Building a superpotential for an ion with a frozen exponential core, one function at a time

In the continuum in three dimensions, H = −½∇² + V(r) in atomic units, with V(r) = −6/r − 2(1/r + 1)e^(−2r). Bound the lowest level E with ℓ = 0 and with ℓ = 1 by factorizing H. Errors are relative to the binding energy.

Bounds are rounded outwards (lower ones down, upper ones up). Errors come from the printed numbers, unless stated otherwise.

For ℓ = 0 and any φ(r), let A = d/dr − 1/r + φ. On reduced radial functions H = ½A†A + L, where L = V + ½(φ′ + 2φ/r − φ²), so E ≥ inf L (Barta), as A†A ≥ 0. If the solution of Au = 0 has a finite norm and energy, it gives the upper bound ⟨L⟩. Maximizing inf L is a convex problem. Of 27 candidate terms, each step adds the one that does best and can be rounded and proved in interval arithmetic, with near ties going to the shorter formula. A few of the others, picked by rank, are compared with it, using unrounded and uncertified optima. The tables give each step's bounds, L at a few radii, and the time to round and prove the lower bound. Errors are measured from the middle of the node count's interval.

1. Alone, a constant leaves an error of 6.5%. Using 1/(0.5 + r) instead would make it 3.3 times as large, and using e^(−2r) instead would make it 4.1 times as large. With φ = 8, L = 2/r − 32 − 2e^(−2r)/r − 2e^(−2r) ≥ −32, tightest at r = ∞. Here u = r exp(−8r).
2. Adding 1/(0.5 + r) removes 92% of the error. That gain would be 98% as large with e^(−2r), 55% with 1/r and under 1% with r e^(−4r²). With φ = 7.77 + 0.14/(0.5 + r), L = 1.77/r − 30.18645 + 0.14/(r(0.5 + r)) − 1.0878/(0.5 + r) − 0.0798/(0.5 + r)² − 2e^(−2r)/r − 2e^(−2r) ≥ −30.21, tightest at r ≈ 0.11. Here u = r (0.5 + r)^(−0.14) exp(−7.77r).
3. Adding r e^(−2r) removes 98% of the error. That gain would be 95% as large with r/(0.25 + r²), 83% with r/√(0.04 + r²) and under 1% with 1/r. With φ = 7.752 + 0.1244/(0.5 + r) + 0.4435r e^(−2r), L = 1.752/r − 30.046752 + 0.1244/(r(0.5 + r)) − 0.9643488/(0.5 + r) − 0.06993768/(0.5 + r)² − 2e^(−2r)/r − 1.33475e^(−2r) − 3.881512r e^(−2r) − 0.0551714r e^(−2r)/(0.5 + r) − 0.098346125r²e^(−4r) ≥ −30.0494, tightest at r ≈ 0.057 and 0.23.

A validated node count gives −30.0467189 < E < −30.0467188.
step | lower | error | upper | error | L(0.02) | L(0.083) | L(0.17) | L(0.3) | L(0.6) | time
1 | −32 | 6.5% | −30.046639 | 0.00027% | −30.0 | −30.0 | −30.0 | −30.1 | −30.3 | 6 ms
2 | −30.21 | 0.54% | −30.04639 | 0.0011% | −28.61 | −30.17 | −30.14 | −29.94 | −29.69 | 40 ms
3 | −30.0494 | 0.0089% | −30.0467166 | 7.5×10⁻⁶% | −30.0364 | −30.0487 | −30.0487 | −30.0475 | −29.9925 | 80 ms

Refitting without one term multiplies the final unrounded error by 190 (a constant), 740 (1/(0.5 + r)) and 59 (r e^(−2r)).

For ℓ = 1, L = V + ½(φ′ + 4φ/r − φ²).

1. Alone, 1/(2 + r) leaves an error of 11%. Using e^(−0.5r) instead would make it 1.3 times as large, and using a constant instead would make it 2.4 times as large. With φ = 10/(2 + r), L = −6/r + 20/(r(2 + r)) − 55/(2 + r)² − 2e^(−2r)/r − 2e^(−2r) ≥ −7.01, tightest at r ≈ 0.50. Here u = r² (2 + r)⁻¹⁰.
2. Adding a constant removes 98% of the error. That gain would be 99% as large with r/(4 + r²). With φ = 1.3/(2 + r) + 3.402, L = 0.804/r − 5.786802 + 2.6/(r(2 + r)) − 4.4226/(2 + r) − 1.495/(2 + r)² − 2e^(−2r)/r − 2e^(−2r) ≥ −6.317, tightest at r ≈ 0.43. Here u = r² (2 + r)^(−1.3) exp(−3.402r).
3. Adding r/√(0.25 + r²) removes 98% of the error. That gain would be 98% as large with 1/(1 + r). With φ = 1.5/(2 + r) + 3.2582 + 0.08558r/√(0.25 + r²), φ′ = −1.5/(2 + r)² + 0.17116/(1 + 4r²)^(3/2) and L ≥ −6.30038, tightest at r ≈ 0.24, 0.56 and 1.2.

A validated node count gives −6.30000172 < E < −6.30000170.
step | lower | error | upper | error | L(0.1) | L(0.36) | L(0.6) | L(0.94) | L(2) | time
1 | −7.01 | 11% | −6.204 | 1.5% | 4.75 | −6.68 | −6.92 | −6.14 | −3.99 | 10 ms
2 | −6.317 | 0.27% | −6.299975 | 0.00042% | −5.823 | −6.313 | −6.309 | −6.298 | −6.314 | 30 ms
3 | −6.30038 | 0.0060% | −6.30000158 | 2.1×10⁻⁶% | −6.2732 | −6.30005 | −6.30035 | −6.30010 | −6.2895 | 90 ms

At step 3 the dual optimum (uncertified), the lowest-energy distribution that these terms can't rule out, puts probabilities 0.155, 0.653 and 0.192 at r ≈ 0.233, 0.581 and 1.20. Its ⟨r⟩ ≈ 0.646 and ⟨V⟩ ≈ −13.9 compare with the true 0.645 and −13.9.

These factorizations alone put the excitation energy between 23.7463 and 23.7494.